Two-electron density-matrix bounds for ClCS with C–Cl at 2.9 Å, (7e, 6o)

The model geometry is Cs, with these bond lengths in Å: C–S 1.57; C–Cl 1.68. Angle: Cl–C–S 135°. From there C–Cl is set to 2.9 Å, the pieces moving rigidly. H is the Coulomb Hamiltonian of 7 electrons in the 6 natural orbitals of a ²A′ CASSCF/cc-pVDZ solution, with 16 inner orbitals (13 a′, 3 a″) kept full. This finite model is defined by its integrals in double precision, and its lower bounds say nothing about the continuum.

Orbitals (Cs labels; main atomic weights):
1 (a′): on C; C 2s 72%, C 2p 19%
2 (a′): in-plane π(C–S); S 3p 70%, C 2p 29%
3 (a″): π(C–S); S 3p 70%, C 2p 29%
4 (a′): Cl 3p
5 (a″): π*(C–S); C 2p 70%, S 3p 29%
6 (a′): in-plane π*(C–S); C 2p 69%, S 3p 29%

The determinant Φ with occupations |222100⟩ and unpaired spins up lies at −894.7905 hartree. E is H's lowest doublet eigenvalue, in millihartree (mEh) from there, and −E will be called the correlation energy. How closely does each positivity condition bound E, and what does it forbid?

Energy bounds are rounded outwards (lower ones down, upper ones up). The gaps and percentages that follow come from the printed numbers, and are rounded down where marked ≥.

⟨H⟩ is linear in the one- and two-electron density matrices (the moments), so its minimum under conditions that every state obeys is a lower bound, here certified in interval arithmetic. The minimizing moments are called the optimum. With annihilators a, occupations n = a†a and their total N, ⟨B†B⟩ ≥ 0 for any linear combination B of monomials aa (D), a†a† (Q) or a†a (G). For aaa (T1) or a†aa (T2), the three-electron terms cancel in ⟨B†B + BB†⟩ ≥ 0. With S_z = S = 1/2, the sum rules are ⟨X(N↑ − 4)⟩ = ⟨X(N↓ − 3)⟩ = ⟨XS₊⟩ = 0 for X = 1 or a†a. They fix 6 ↑↑, 12 ↑↓ and 3 ↓↓ electron pairs, and 1, 6 and 3 hole pairs. The 500 distinct moments fill blocks of these sizes.
operators | A′ | A″
D, Q, ΔS_z = 0 | 20 | 16
D, Q, ΔS_z = ±1 | 7 | 8
G, ΔS_z = 0 | 40 | 32
G, ΔS_z = ±1 | 20 | 16
T1, ΔS_z = ±1/2 | 44 | 46
T1, ΔS_z = ±3/2 | 8 | 12
T2, ΔS_z = ±1/2 | 156 | 150
T2, ΔS_z = ±3/2 | 44 | 46

H couples Φ by V = 167 mEh to a function with occupations |211111⟩ that lies Δ = 842 above it, so those two alone reach about Δ/2 − √(V² + Δ²/4) = −32. Full CI (108 ²A′ functions) gives a state Ψ with the leading weights |222100⟩ 0.921, |211111⟩ 0.026, |220120⟩ 0.016, |202102⟩ 0.016, |022120⟩ 0.0062, |022102⟩ 0.0061 and occupations 1.971, 1.934, 1.934, 1.001, 0.081, 0.080. Ψ proves E ≤ −71.652 and is numerically exact, so a lower bound's gap to that is its own slack. Among cheaper upper bounds, CISD (45 functions) gives −65.3, CISDT (88 functions) gives −70.33 and CISDTQ (106 functions) gives −71.630, with excitations counted by orbital occupations.

In the ladder, Pauli caps each spin orbital at one electron. An eigenvalue is the least value of a condition's mean square over B with coefficients of norm 1, and the last column has those below −10⁻⁵ of the next two conditions, at each optimum.
conditions | E ≥ | gap | gap over −E | seconds | eigenvalues
D | −1864 | 1792.348 | 2501% | 0.3 | Q −2.5, G −8.9
D+Pauli | −1375 | 1303.348 | 1819% | 0.3 | Q −1.0, G −4.2
DQ | −272 | 200.348 | 280% | 0.3 | G −0.95, T1 −0.30
DG | −95.9 | 24.248 | 34% | 0.5 | Q −0.059, T1 −0.058
DQG | −78.73 | 7.078 | 9.9% | 0.6 | T1 −0.014, T2 −0.021
DQG+T1 | −74.11 | 2.458 | 3.4% | 1.1 | T2 −0.0025
DQG+T2 | −72.130 | 0.478 | 0.67% | 5.2 | –
DQG+T1+T2 | −72.130 | 0.478 | 0.67% | 5.6 | –

D alone lets orbital 1 [on C] hold 3.48 electrons, and Pauli closes 27% of the D gap.

The D+Pauli optimum violates Q, for example on orbital 1 [on C]. For B = a†₁↑a†₁↓, B†B = (1−n₁↑)(1−n₁↓) = 1 − n₁↑ − n₁↓ + n₁↑n₁↓ has the mean 0.013 in Ψ, but −0.975 in that optimum. In all, Q closes 85% of the D+Pauli gap. Imposing this inequality alone gives E ≥ −1177, or 18% of the gain from Q.

The DQ optimum violates G, for example on orbitals 1 [on C], 2 [in-plane π(C–S)], 3 [π(C–S)], 4 [Cl 3p], 5 [π*(C–S)] and 6 [in-plane π*(C–S)]. Take B₁ = a†₄↓a₁↓, B₂ = a†₃↓a₅↓ and B₃ = a†₂↓a₆↓.
rounded mean of | Ψ | DQ
B₁†B₁ = n₁↓(1−n₄↓) = n₁↓ − n₁↓n₄↓ | 0.984 | 0.790
B₂†B₂ = (1−n₃↓)n₅↓ = n₅↓ − n₃↓n₅↓ | 0.032 | 0.161
B₃†B₃ = (1−n₂↓)n₆↓ = n₆↓ − n₂↓n₆↓ | 0.032 | 0.161
B₁†B₂ = a†₁↓a₄↓a†₃↓a₅↓ = a†₁↓a†₃↓a₅↓a₄↓ | 0.008 | 0.356
B₁†B₃ = a†₁↓a₄↓a†₂↓a₆↓ = a†₁↓a†₂↓a₆↓a₄↓ | 0.010 | 0.356
B₂†B₃ = a†₅↓a₃↓a†₂↓a₆↓ = −a†₂↓a†₅↓a₆↓a₃↓ | 0.024 | 0.015
For B = B₁ − B₂ − B₃, the last column gives ⟨B†B⟩ = 0.790 + 0.161 + 0.161 − 2×0.356 − 2×0.356 + 2×0.015 = −0.282, against 1.060 in Ψ. In all, G closes 96% of the DQ gap. Imposing this 3×3 block alone gives E ≥ −269.8, or 1.1% of the gain from G.

The DG optimum violates Q, for example on orbitals 1 [on C], 5 [π*(C–S)] and 6 [in-plane π*(C–S)]. Take B₁ = a†₅↑a†₅↓, B₂ = a†₆↑a†₆↓ and B₃ = a†₁↑a†₁↓.
rounded mean of | Ψ | DG
B₁†B₁ = (1−n₅↑)(1−n₅↓) = 1 − n₅↑ − n₅↓ + n₅↑n₅↓ | 0.945 | 0.934
B₂†B₂ = (1−n₆↑)(1−n₆↓) = 1 − n₆↑ − n₆↓ + n₆↑n₆↓ | 0.945 | 0.934
B₃†B₃ = (1−n₁↑)(1−n₁↓) = 1 − n₁↑ − n₁↓ + n₁↑n₁↓ | 0.013 | 0.020
B₁†B₂ = a₅↓a₅↑a†₆↑a†₆↓ = a†₆↑a†₆↓a₅↓a₅↑ | 0.010 | 0.027
B₁†B₃ = a₅↓a₅↑a†₁↑a†₁↓ = a†₁↑a†₁↓a₅↓a₅↑ | −0.078 | −0.149
B₂†B₃ = a₆↓a₆↑a†₁↑a†₁↓ = a†₁↑a†₁↓a₆↓a₆↑ | −0.078 | −0.149
For B = B₁ + B₂ + 5B₃, the last column gives ⟨B†B⟩ = 0.934 + 0.934 + 25×0.020 + 2×0.027 − 10×0.149 − 10×0.149 = −0.558, against 0.675 in Ψ. In all, Q closes 71% of the DG gap. Imposing this 3×3 block alone gives E ≥ −89.63, or 37% of the gain from Q. All of Q on these 3 orbitals gives E ≥ −89.09, or 40% of that gain.

The DQG optimum violates T1, for example on orbitals 1 [on C], 2 [in-plane π(C–S)] and 6 [in-plane π*(C–S)]. Take B₁ = a₂↓a₁↓a₁↑ and B₂ = a₆↓a₆↑a₂↓ (braces are anticommutators).
rounded mean of | Ψ | DQG
{B₁†, B₁} = n₁↑n₁↓n₂↓ + (1−n₁↑)(1−n₁↓)(1−n₂↓) = 1 − n₁↑ − n₁↓ − n₂↓ + n₁↑n₁↓ + n₁↑n₂↓ + n₁↓n₂↓ | 0.952 | 0.958
{B₂†, B₂} = n₂↓n₆↑n₆↓ + (1−n₂↓)(1−n₆↑)(1−n₆↓) | 0.007 | 0.004
{B₁†, B₂} = [n₂↓ + (1−n₂↓)]a†₁↑a†₁↓a₆↓a₆↑ = a†₁↑a†₁↓a₆↓a₆↑ | −0.078 | −0.094
In the last column the cross term's size exceeds the Cauchy–Schwarz limit √(0.958×0.004) = 0.062. For B = B₁ + 7B₂, ⟨B†B + BB†⟩ = 0.958 + 49×0.004 − 14×0.094 = −0.162, against 0.203 in Ψ. In all, T1 closes 65% of the DQG gap. Imposing this 2×2 block alone gives E ≥ −78.63, or 2.2% of the gain from T1. All of T1 on these 3 orbitals gives E ≥ −78.49, or 5.2% of that gain.

The DQG optimum violates T2, for example on orbitals 1 [on C], 3 [π(C–S)], 4 [Cl 3p] and 5 [π*(C–S)]. Take B₁ = a†₅↑a₃↓a₁↓ and B₂ = a†₁↑a₄↓a₁↓.
rounded mean of | Ψ | DQG
{B₁†, B₁} = n₁↓n₃↓(1−n₅↑) + (1−n₁↓)(1−n₃↓)n₅↑ = n₅↑ + n₁↓n₃↓ − n₁↓n₅↑ − n₃↓n₅↑ | 0.939 | 0.944
{B₂†, B₂} = (1−n₁↑)n₁↓n₄↓ + n₁↑(1−n₁↓)(1−n₄↓) | 0.001 | −0.001
{B₁†, B₂} = [n₁↓ + (1−n₁↓)]a†₁↑a†₃↓a₅↑a₄↓ = a†₁↑a†₃↓a₅↑a₄↓ | −0.011 | −0.061
The last column's −0.001 for B₂ is already impossible, and the cross term makes it worse. For B = B₁ + 10B₂, ⟨B†B + BB†⟩ = 0.944 − 100×0.001 − 20×0.061 = −0.376, against 0.819 in Ψ. In all, T2 closes 93% of the DQG gap. Imposing this 2×2 block alone gives E ≥ −78.55, or 2.7% of the gain from T2. All of T2 on these 4 orbitals gives E ≥ −77.05, or 25% of that gain.

The DQG+T1 optimum violates T2, for example on orbitals 1 [on C], 4 [Cl 3p] and 5 [π*(C–S)]. Take B₁ = a†₁↓a₅↓a₄↑ and B₂ = a†₁↓a₅↓a₁↑.
rounded mean of | Ψ | DQG+T1
{B₁†, B₁} = (1−n₁↓)n₄↑n₅↓ + n₁↓(1−n₄↑)(1−n₅↓) = n₁↓ − n₁↓n₄↑ − n₁↓n₅↓ + n₄↑n₅↓ | 0.00734 | 0.00803
{B₂†, B₂} = n₁↑(1−n₁↓)n₅↓ + (1−n₁↑)n₁↓(1−n₅↓) | 0.00077 | −0.00002
{B₁†, B₂} = [(1−n₁↓)n₅↓ − n₁↓(1−n₅↓)]a†₄↑a₁↑ = −(n₁↓ − n₅↓)a†₄↑a₁↑ | 0.00146 | 0.00173
The last column's −0.00002 for B₂ is already impossible, and the cross term makes it worse. For B = B₁ − 3B₂, ⟨B†B + BB†⟩ = 0.00803 − 9×0.00002 − 6×0.00173 = −0.00253, against 0.00551 in Ψ. In all, T2 closes 81% of the DQG+T1 gap. Imposing this 2×2 block alone gains next to nothing. All of T2 on these 3 orbitals gains next to nothing.

The optima's moments, here and above, are uncertified. In this selection, n with no arrow counts both spins, and S is an orbital's spin.
rounded mean of | Ψ | DQG+T1+T2 | DQG+T1 | DQG | DQ
n₁ | 1.971 | 1.971 | 1.970 | 1.957 | 1.774
n₂ | 1.934 | 1.932 | 1.926 | 1.920 | 1.690
n₃ | 1.934 | 1.932 | 1.926 | 1.919 | 1.687
n₄ | 1.001 | 1.001 | 1.002 | 1.005 | 1.183
n₅ | 0.081 | 0.082 | 0.089 | 0.100 | 0.329
n₆ | 0.080 | 0.082 | 0.088 | 0.098 | 0.338
a†₅↑a†₅↓a₃↓a₃↑ | −0.126 | −0.127 | −0.136 | −0.139 | −0.326
a†₆↑a†₆↓a₂↓a₂↑ | −0.125 | −0.126 | −0.135 | −0.138 | −0.329
a†₅↑a†₅↓a₁↓a₁↑ | −0.078 | −0.078 | −0.081 | −0.094 | −0.103
S₃·S₅ | −0.020 | −0.019 | −0.021 | −0.017 | −0.024
S₂·S₆ | −0.020 | −0.019 | −0.020 | −0.016 | −0.023

So −72.130 ≤ E ≤ −71.652. CISD provably holds at least 65.3/78.73 ≥ 82.9% of the correlation energy by DQG, and 65.3/72.130 ≥ 90.5% by DQG+T1+T2.